Lattice gas on the square-octagon lattice, with V₁, V₂, V₃, V₄ and V₆

The infinite square-octagon lattice consists of the integer points (x, y) with exactly one coordinate divisible by 3, with metric R² = x² + y². Each site has an occupation n = 0 or 1, and H = Σ V nᵢnⱼ, counting each pair once, with couplings labelled by symmetry class.

class | R² | example | pairs per site
1 | 1 | (1,0) to (2,0) | 1/2
2 | 2 | (1,0) to (0,1) | 1
3 | 4 | (−1,0) to (1,0) | 1/2
4 | 5 | (2,0) to (0,1) | 2
6 | 9 | (−2,0) to (1,0) | 1

Bound the least energy per site E₀ at each density θ from 0 to 1/2, for (V₁, V₂, V₃, V₄, V₆) = (3, 1, 1, 1, −1), (10, 4, 1, 1, 1), (5, 4, 2, 2, 2) and (10, 1, 1, 1, 1).

With spatial averages θ = ⟨n⟩ and P = ⟨nᵢnⱼ⟩, the energy per site is E = (1/2)V₁P₁ + V₂P₂ + (1/2)V₃P₃ + 2V₄P₄ + V₆P₆. An inequality that holds in every state of a small cluster can be averaged over all the cluster's symmetry images. That makes it a linear constraint on these moments in any configuration, periodic or not. Below, a, b, c, … are the values on a cluster's sites, in order, and brackets give the classes of their pairs. Coexisting domains of two structures attain the chord between their points (θ, E). Kanamori's method proves a chord to be E₀ by writing E minus the chord as a sum of nonnegative terms.

For (3, 1, 1, 1, −1), E = (3/2)P₁ + P₂ + (1/2)P₃ + 2P₄ − P₆. A search of periodic cells suggests these structures, with moments (θ, P₁, P₂, P₃, P₄, P₆):
I: the empty lattice; (0, 0, 0, 0, 0, 0); E = 0
II: particles only where y ≡ 1 mod 3 (4-site cell); (1/4, 0, 0, 0, 0, 1/4); E = −1/4
III: particles only where x + y ≡ 2 mod 3 (4-site cell); (1/2, 0, 1/4, 0, 1/4, 1/2); E = 1/4

On the triangle a (−2,0), b (1,0), c (0,1) [bc in class 2; ac in 4; ab in 6], the integer N = a−b+c has ⟨N⟩ = θ and ⟨N²⟩ = 3θ − 2P₂ + 2P₄ − 2P₆, so N(N−1) ≥ 0 gives L₁ = θ − P₂ + P₄ − P₆ ≥ 0.
Chord I–II is exact, as E + θ = L₁ + (3/2)P₁ + 2P₂ + (1/2)P₃ + P₄ ≥ 0.
On the straight row a (−1,0), b (1,0), c (2,0) [bc in 1; ab in 3; ac in 6], (b+c−a)(b+c−a−1) ≥ 0 gives L₂ = θ + P₁ − P₃ − P₆ ≥ 0.
On a (0,−1), b (1,0), c (2,0), d (0,1) [bc in 1; ab, bd in 2; ad in 3; ac, cd in 4], N = a+b+c+d has ⟨N⟩ = 4θ and ⟨N²⟩ = 4θ + 2P₁ + 4P₂ + 2P₃ + 4P₄, so (N−1)(N−2) ≥ 0 gives L₃ = 1 − 4θ + P₁ + 2P₂ + P₃ + 2P₄ ≥ 0.
Chord II–III is exact, as E − (2θ − 3/4) = (1/2)L₁ + (1/2)L₂ + (3/4)L₃ + (1/4)P₁ + (1/4)P₃ ≥ 0.

So at chemical potential μ the ground state has θ = 1/4 for −1 < μ < 2. A linear program at fixed θ also bounds E₀, starting from the range that the one-site moment leaves each term alone (Fréchet's inequalities). The table gives its bound at the θ of II and III as larger clusters are admitted, and the worst gap there, relative to the 3/4 by which III beats a random arrangement with the same θ, which has E = 1.

θ | 1/4 | 1/2 | gap
each term alone (Fréchet) | −1/4 | −1/2 | 100%
plus L on ≤ 3 sites | −1/4 | −1/2 | 100%
plus L on ≤ 4 sites | −1/4 | 1/4 | 0

For (10, 4, 1, 1, 1), E = 5P₁ + 4P₂ + (1/2)P₃ + 2P₄ + P₆. The candidates are:
I: θ = 0, E = 0
IV: particles only at (4,0), (0,1), (2,3), (0,5), with periods (6,−3), (3,6) (20-site cell); (1/5, 0, 0, 0, 0, 0); E = 0
V: particles only where 2x + 3y ≡ 0, 2, 10 mod 12 (16-site cell); (1/4, 0, 0, 1/8, 0, 0); E = 1/16
VI: particles only where 9x + y ≡ 0, 1, 3, 5, 6 mod 18 (24-site cell); (1/3, 0, 0, 1/4, 1/12, 0); E = 7/24
VII: particles only at (0,−1), (2,0), (4,0), (0,1), (2,3), (4,3), with periods (6,0), (0,6) (16-site cell); (3/8, 0, 0, 3/8, 1/8, 0); E = 7/16
VIII: particles only where 3x + y ≡ 0, 1, 5 mod 6 (8-site cell); (1/2, 0, 0, 1/2, 1/2, 0); E = 5/4

Chord I–IV is exact, as E = 5P₁ + 4P₂ + (1/2)P₃ + 2P₄ + P₆ ≥ 0.
On a (0,−1), b (−1,0), c (1,0), d (2,0), e (0,1) [cd in 1; ab, ac, be, ce in 2; ae, bc in 3; ad, de in 4; bd in 6], N = a+b+c+d+e has ⟨N⟩ = 5θ and ⟨N²⟩ = 5θ + 2P₁ + 8P₂ + 4P₃ + 4P₄ + 2P₆, so (N−1)(N−2) ≥ 0 gives L₄ = 1 − 5θ + P₁ + 4P₂ + 2P₃ + 2P₄ + P₆ ≥ 0.
Chord IV–V is exact, as E − ((5/4)θ − 1/4) = (1/4)L₄ + (19/4)P₁ + 3P₂ + (3/2)P₄ + (3/4)P₆ ≥ 0.
On a (1,0), b (2,0), c (0,1), d (3,1), e (0,2), f (3,2), g (1,3), k (2,3), add these lines, whose means follow the arrows:
  −(a + b + c + d + e + f + g + k) → −8θ
  ab + ce + df + gk → 4P₁
  ac + bd + eg + fk → 4P₂
  ad + ae + bc + bf + cg + dk + ek + fg → 8P₄
Over 2⁸ states the least sum is −2, so L₅ = 1 − 4θ + 2P₁ + 2P₂ + 4P₄ ≥ 0.
Chord V–VI is exact, as E − ((11/4)θ − 5/8) = (1/4)L₄ + (3/8)L₅ + 4P₁ + (9/4)P₂ + (3/4)P₆ ≥ 0.
On a (−1,0), b (1,0), c (2,0), d (0,1) [bc in 1; ad, bd in 2; ab in 3; cd in 4; ac in 6], N = a+b+c+d has ⟨N⟩ = 4θ and ⟨N²⟩ = 4θ + 2P₁ + 4P₂ + 2P₃ + 2P₄ + 2P₆, so (N−1)(N−2) ≥ 0 gives L₆ = 1 − 4θ + P₁ + 2P₂ + P₃ + P₄ + P₆ ≥ 0.
Chord VI–VII is exact, as E − ((7/2)θ − 7/8) = (3/8)L₅ + (1/2)L₆ + (15/4)P₁ + (9/4)P₂ + (1/2)P₆ ≥ 0.
Chord VII–VIII is exact, as E − ((13/2)θ − 2) = (3/2)L₂ + 2L₆ + (3/2)P₁ + (1/2)P₆ ≥ 0.
So θ = 1/5 for 0 < μ < 5/4, θ = 1/4 for 5/4 < μ < 11/4, θ = 1/3 for 11/4 < μ < 7/2 and θ = 3/8 for 7/2 < μ < 13/2. At θ = 1/2 the linear program's bound, with Fréchet's inequalities always kept, drops from 5/4 to 1 without L₂ and 3/4 without L₆. No other single L matters there.

For (5, 4, 2, 2, 2), E = (5/2)P₁ + 4P₂ + P₃ + 4P₄ + 2P₆. The candidates are:
I: θ = 0, E = 0
IV: θ = 1/5, E = 0
V: θ = 1/4, E = 1/8
VI: θ = 1/3, E = 7/12
VII: θ = 3/8, E = 7/8
IX: particles only where 9x + y ≡ 0, 1, 3, 5, 13, 15, 17 mod 18 (24-site cell); (5/12, 0, 1/6, 1/3, 1/12, 0); E = 4/3
X: particles only where 2x + 3y ≡ 0, 1, 2, 3, 5, 10 mod 12 (16-site cell); (1/2, 1/8, 1/4, 1/4, 1/8, 1/8); E = 37/16

Chord I–IV is exact, as E = (5/2)P₁ + 4P₂ + P₃ + 4P₄ + 2P₆ ≥ 0.
Chord IV–V is exact, as E − ((5/2)θ − 1/2) = (1/2)L₄ + 2P₁ + 2P₂ + 3P₄ + (3/2)P₆ ≥ 0.
Chord V–VI is exact, as E − ((11/2)θ − 5/4) = (1/2)L₄ + (3/4)L₅ + (1/2)P₁ + (1/2)P₂ + (3/2)P₆ ≥ 0.
Chord VI–VII is exact, as E − (7θ − 7/4) = (3/4)L₅ + L₆ + (1/2)P₂ + P₆ ≥ 0.
On the sites of L₁, (a+b+c−1)(a+b+c−2) ≥ 0 gives L₇ = 1 − 3θ + P₂ + P₄ + P₆ ≥ 0.
On (1,0), (2,0), (0,1) [ab in 1; ac in 2; bc in 4], (a+b+c−1)(a+b+c−2) ≥ 0 gives L₈ = 1 − 3θ + P₁ + P₂ + P₄ ≥ 0.
On a (0,−1), b (−1,0), c (1,0), d (2,0), e (0,1), f (0,2), add:
  −3(d + f) − 4(a + b + c + e) → −22θ
  2(cd + ef) → 4P₁
  2(ab + ac + be + ce) → 8P₂
  2(ae + bc) → 4P₃
  2(cf + de) + ad + bf → 6P₄
  3(af + bd) → 6P₆
Over 2⁶ states the least sum is −6, so L₉ = 3 − 11θ + 2P₁ + 4P₂ + 2P₃ + 3P₄ + 3P₆ ≥ 0.
Chord VII–IX is exact, as E − (11θ − 13/4) = (1/4)L₅ + (1/2)L₇ + L₈ + (1/2)L₉ ≥ 0.
On a (0,−1), b (−1,0), c (1,0), d (2,0), e (0,1), f (3,1), g (0,2), k (1,3), add:
  −4(a + b) − 5(d + g) − 6(c + e) → −30θ
  3(cd + eg) → 6P₁
  4ce + 2(ab + ac + be) + df + gk → 12P₂
  2(ae + bc) → 4P₃
  3(cg + de) + 2(ad + bg + cf + ek) → 14P₄
  2(ag + bd) → 4P₆
  2dg − 2fk → 0, in a further class 5, with R² = 8
Over 2⁸ states the least sum is −8, so L₁₀ = 4 − 15θ + 3P₁ + 6P₂ + 2P₃ + 7P₄ + 2P₆ ≥ 0.
On a (0,−1), b (3,−1), c (−1,0), d (1,0), e (2,0), f (4,0), g (0,1), k (3,1), l (0,2), m (3,2), add:
  −2(c + f + l + m) − 3(a + b + d + e + g + k) → −26θ
  2(gl + km) → 4P₁
  ac + ad + be + bf + cg + dg + ek + fk → 8P₂
  ag + bk → 2P₃
  2(dl + em) + ae + bd + cl + dk + eg + fm → 10P₄
  2(al + bm) + ce + df → 6P₆
  ab + gk − 2lm → 0, in a further class 6′, with R² = 9
Over 2¹⁰ states the least sum is −8, so L₁₁ = 4 − 13θ + 2P₁ + 4P₂ + P₃ + 5P₄ + 3P₆ ≥ 0.
Chord IX–X is exact, as E − ((47/4)θ − 57/16) = (3/16)L₇ + (19/16)L₈ + (5/16)L₉ + (1/16)L₁₀ + (1/4)L₁₁ ≥ 0.
So θ = 1/5 for 0 < μ < 5/2, θ = 1/4 for 5/2 < μ < 11/2, θ = 1/3 for 11/2 < μ < 7, θ = 3/8 for 7 < μ < 11 and θ = 5/12 for 11 < μ < 47/4. At θ = 1/2 the linear program's bound drops from 37/16 to 16/7 without L₇, 157/72 without L₈, 9/4 without L₉, 23/10 without L₁₀ and 9/4 without L₁₁. No other single L matters there.

For (10, 1, 1, 1, 1), E = 5P₁ + P₂ + (1/2)P₃ + 2P₄ + P₆. The candidates are:
I: θ = 0, E = 0
IV: θ = 1/5, E = 0
XI: particles only where x − y ≡ 1, 5 mod 9 (12-site cell); (1/3, 0, 1/6, 0, 0, 0); E = 1/6
XII: particles only where x + y ≡ 0 mod 2 (8-site cell); (1/2, 0, 1/2, 1/2, 0, 0); E = 3/4

Chord I–IV is exact, as E = 5P₁ + P₂ + (1/2)P₃ + 2P₄ + P₆ ≥ 0.
Chord IV–XI is exact, as E − ((5/4)θ − 1/4) = (1/4)L₄ + (19/4)P₁ + (3/2)P₄ + (3/4)P₆ ≥ 0.
On the sites of L₂, (a+b+c−1)(a+b+c−2) ≥ 0 gives L₁₂ = 1 − 3θ + P₁ + P₃ + P₆ ≥ 0.
Chord XI–XII is exact, as E − ((7/2)θ − 1) = (1/2)L₅ + (1/2)L₁₂ + (7/2)P₁ + (1/2)P₆ ≥ 0.
So θ = 1/5 for 0 < μ < 5/4 and θ = 1/3 for 5/4 < μ < 7/2. At θ = 1/2 the linear program's bound drops from 3/4 to 7/10 without L₁₂. No other single L matters there.

The searches whose results were kept took 0.7 s.